Band bottom of a hexagonal array of antidots with space group P6₃/mmc

A particle in the infinite continuum has H = −∇²/(4π²) + V. The cell is spanned by two unit vectors 120° apart and a perpendicular one of length 1. With centres in fractional coordinates, V = 0.3 in balls of radius 0.25 centred at (1/3, 2/3, 1/4) and (2/3, 1/3, 3/4); and V = 0 elsewhere. Bound its least energy E₀.

Bounds are rounded outwards (lower ones down, upper ones up), and each term in a sum's upper bound is rounded up. Percentage widths come from the printed numbers.

The balls fill f = 2×(4π/3)×0.25³/(√3/2) ≈ 0.151149947 of the cell. So ⟨V⟩ ≈ 0.04534498, its variance is σ² ≈ 0.0115473, and 0 ≤ E₀ ≤ 0.04535. Wave vectors are listed in the reciprocal basis, so exp(2πi G·r) is periodic for integers G = (h, j, l), and |G|² = (4/3)[h² + hj + j² + 0.75l²]. The ground state is periodic, and every wave but the constant has kinetic energy t = |G|² ≥ 1. Temple's bound is ⟨V⟩ − σ²/(1 − ⟨V⟩) ≥ 0.0332. Capping all those t at 1 lowers H to 1 + V minus the projector on the constant. So E is a lower bound if 1 + V − E is positive, with harmonic mean at least 1. At E = 0.03587 that mean is 1/(0.151149947/1.26413 + 0.848850053/0.96413) ≈ 1.000001.

The Fourier coefficients are V(G) = V f F S, where F = 3(sin x − x cos x)/x³ at x = 2π|G| × radius, and S is the mean of exp(−2πi G·r) over the centres. Let w sum |V(G)|² over a set of equivalent G, so that by Parseval the w total σ². Among the first shells, it vanishes for (0, 0, 1) and (1, 1, 1). Off the constant, H ≥ t, so by the Schur complement any E below 1 with Σ w/(t − E) ≤ ⟨V⟩ − E is a lower bound. Try E = 0.04095, with F and w calculated from unrounded values:

G | count | t | x | F | S | w | w/(t − 0.04095) ≤
(1, 0, 0) | 6 | 4/3 | 1.81 | 0.707 | −0.5 | 0.0015434 | 0.001195
(1, 0, 1) | 12 | 7/3 | 2.40 | 0.531 | −0.866 | 0.005214 | 0.002275
(1, 1, 0) | 6 | 4 | 3.14 | 0.304 | 1 | 0.001140 | 0.000288
(0, 0, 2) | 2 | 4 | 3.14 | 0.304 | −1 | 0.000380 | 0.000096
(2, 0, 0) | 6 | 16/3 | 3.63 | 0.172 | −0.5 | 9.15×10⁻⁵ | 0.000018
(1, 0, 2) | 12 | 16/3 | 3.63 | 0.172 | 0.5 | 0.000183 | 0.000035

The remaining 0.0029954, or 26% of σ², has t ≥ 19/3 and adds at most 0.000477. The total, 0.004384, is under ⟨V⟩ − E ≥ 0.004394, so E₀ ≥ 0.04095, which beats 0.03587.

Now keep all waves below t = Λ, and write [g] for a function's matrix in them. Schur's bound subtracts ([V²] − [V]²)/(Λ − E) from [V]. Capping the kinetic energy at Λ replaces [V] by [1/(Λ + V − E)]⁻¹ − Λ + E, since a positive g is at least [1/g]⁻¹. Either way, E is a lower bound if t plus that matrix has no eigenvalue below E.

waves | Λ | Ritz (upper) | Schur | capped | width/(⟨V⟩ − E₀) | time
1 | 1 | 0.0454 | 0.0333 | 0.0358 | 262% | 2 ms
21 | 4 | 0.0422 | 0.0410 | 0.0411 | 30% | 3 ms
59 | 19/3 | 0.04179 | 0.04134 | 0.04136 | 12% | 6 ms
145 | 12 | 0.04175 | 0.04154 | 0.04154 | 5.7% | 21 ms
405 | 25 | 0.041689 | 0.041626 | 0.041626 | 1.7% | 0.2 s
1057 | 44 | 0.041676 | 0.041650 | 0.041650 | 0.71% | 2.3 s

So 0.041650 ≤ E₀ ≤ 0.041676. The table's percentages take ⟨V⟩ − E₀ as 0.00366898. From 145 waves on, the width falls about as Λ^−1.6. The Ritz state has kinetic energy 0.0034, and 13% of its weight in the balls, which fill 15%.

Second-order perturbation theory has Σw/t ≈ 0.001158 + 0.002235 + 0.000285 + 0.000095 + 0.000017 + 0.000034, plus at most 0.000473. Its energy, in [0.04104, 0.04153], is provably too low.

At other strengths:

V scaled by | ⟨V⟩ | capped, one wave | E₀ from 405 waves
−1 | −0.04534 | −0.05969 | [−0.049654, −0.049580]
0.25 | 0.01134 | 0.01065 | [0.011090, 0.011096]
1 | 0.04534 | 0.03587 | [0.041626, 0.041689]
4 | 0.18138 | 0.08579 | [0.13273, 0.13351]